A stack of two layers of electrons

Fermions with the Coulomb interaction fill parallel planes, each with density 1/(πr_s²) and a neutralizing background in that plane, with no tunnelling. In Hartree units, we bound the ground-state energy per particle, ε, for d = 0.6, 2 and 5.

Layer | Height z | Charge | r_s | Flavours | Mass
1 | 0 | −1 | 3 | 2 | 1
2 | d | −1 | 2 | 4 | 5

Bounds on ε are rounded outwards (lower ones down, upper ones up). Gaps and the trial's gain come from the printed numbers.

A layer with ν flavours has kinetic energy at least t = 1/(ν m r_s²), and its Fermi sea has the exchange energy −8/(3π√ν r_s). From above, each layer is independently a sea, a polarized sea or a crystal (a polarized determinant of Gaussians on a triangular lattice). Let x be its share of the particles.

Layer | Share x | t | Exchange | Best state | Kinetic | Potential
1 | 4/13 | 0.05556 | −0.200 | polarized | 0.1111 | −0.2829
2 | 9/13 | 0.01250 | −0.212 | crystal | 0.0866 | −0.4871
So Σxt = 0.0257 and ε ≤ −0.330.

From below (Onsager, Lieb–Narnhofer), smear each charge of layer i, and its background, over a ball of radius Rᵢ, and let zᵢⱼ be the layers' distances. By Newton's theorem that can only lower repulsion. The smeared energy is positive, once the self-energies 3x/(5R) are added. A sheet's potential is −2πn|z|, so unsmearing the backgrounds costs xᵢ⟨|zᵢⱼ + h − h′| − zᵢⱼ⟩/r_s,j² for each ordered pair of layers, h and h′ being heights in their balls. Within a layer that's 18xR/(35r_s²). For hollow shells 3/5 and 18/35 become 1/2 and 2/3.

d = 0.6 | 1 | 2
R | 1.87 | 1.83
R/r_s | 0.62 | 0.92
self-energy | 0.0987 | 0.2270
own background | 0.0329 | 0.1629
The overlap 1–2 (1.87 + 1.83 > 0.6) costs 0.0717. So ε ≥ 0.0257 − 0.3257 − 0.1958 − 0.0717, which certifies −0.568.

d = 2 | 1 | 2
R | 2.4 | 2
R/r_s | 0.80 | 1.0
self-energy | 0.0769 | 0.2077
own background | 0.0422 | 0.1780
The overlap 1–2 (2.4 + 2 > 2) costs 0.0132. So ε ≥ 0.0257 − 0.2846 − 0.2202 − 0.0132, which certifies −0.493.

d = 5 | 1 | 2
R | 3.2 | 2.2
R/r_s | 1.1 | 1.1
self-energy | 0.0577 | 0.1888
own background | 0.0563 | 0.1958
The overlap 1–2 costs less than 0.0001. So ε ≥ 0.0257 − 0.2465 − 0.2521 − 0.0001, which certifies −0.473.

ε ≥ | d = 0.6 | d = 2 | d = 5
equal shells | −0.594 (R = 1.48) | −0.516 (R = 1.69) | −0.500 (R = 1.9)
unequal shells | −0.594 | −0.514 | −0.493
unequal balls | −0.568 | −0.493 | −0.473
best gap/0.356, the trial's gain over Σxt | 67% | 46% | 40%